Slicing a planar region

A particle is confined by hard walls to |x| < 1 and 0 < y < w, where w = 1 − x⁴. Enclose the lowest eigenvalue E₀ of −∇².

Bounds are rounded outwards (lower ones down, upper ones up), and the constants 5.78 and 49/5 are rounded down. Gaps and percentages come from the rounded numbers as printed.

As
  1 − w = x⁴ ≥ 0
the region fits in a rectangle, and E₀ ≥ π²(1/4 + 1) = 5π²/4 > 12.33. The region's area is 2 − 2/5 = 8/5, so by Faber–Krahn, with the unit disc's level above 5.78, E₀ ≥ 5.78π/(8/5) = 289π/80 > 11.34.

Each vertical slice costs at least π²/w², and π² > 49/5. So for any f(x) > 0, E₀ ≥ inf U with U = 49/(5w²) − f″/f.

f = (1 − x²)^(4/3) has −f″/f = −8(5x² − 3)/(9(1 + x)²(x − 1)²), and
  (1 − x)²(1 + x)²(1 + x²)²(U − 187/15) = 8x²/9 + 842x⁴/45 − 40x⁶/9 − 187x⁸/15 = x⁴(1 − x²)(761/45 + 187x²/15) + 9x⁴/5 + 8x²/9 ≥ 0
so E₀ ≥ 187/15 > 12.46.

f = (1 − x²)e^(−x²/2) has −f″/f = −(3 − 6x² + x⁴)/((1 + x)(x − 1)), and
  (1 − x)²(1 + x)²(1 + x²)²(U − 63/5) = 1/5 − 3x² + 86x⁴/5 + 4x⁶ − 38x⁸/5 − x¹⁰ = (45/4)(x² − 2/15)² + x⁴(1 − x²)(23/5 + 43x²/5 + x⁴) + 27x⁴/20 ≥ 0
so E₀ ≥ 63/5 = 12.6.

The state g(x)√(2/w) sin(πy/w) has the energy ∫[g′² + π²g²/w² + (π²/3 + 1/4)g²w′²/w²] and the squared norm ∫g², if g(±1) = 0. For g = (1 − x²)²w = 1 − 2x² + 2x⁶ − x⁸,
  ∫g′² = 32/3 − 192/7 + 128/9 + 288/11 − 384/13 + 128/15 = 118784/45045
  ∫g²/w² = 2 − 8/3 + 12/5 − 8/7 + 2/9 = 256/315
  ∫g²w′²/w² = 32/7 − 128/9 + 192/11 − 128/13 + 32/15 = 4096/45045
  ∫g² = 2 − 8/3 + 8/5 + 8/7 − 20/9 + 8/11 + 8/13 − 8/15 + 2/17 = 598016/765765
so E₀ ≤ [118784/45045 + 1024/45045 + π²(256/315 + 4096/135135)]/(598016/765765) < 14.06.

So 12.60 ≤ E₀ ≤ 14.06, a gap of 10% of E₀ itself. Numerically (uncertified) E₀ ≈ 14.024. On the same scale the lower bounds 12.33, 11.34, 12.46 and 12.60 miss it by 12%, 19%, 11% and 10%, and the upper by 0.26%.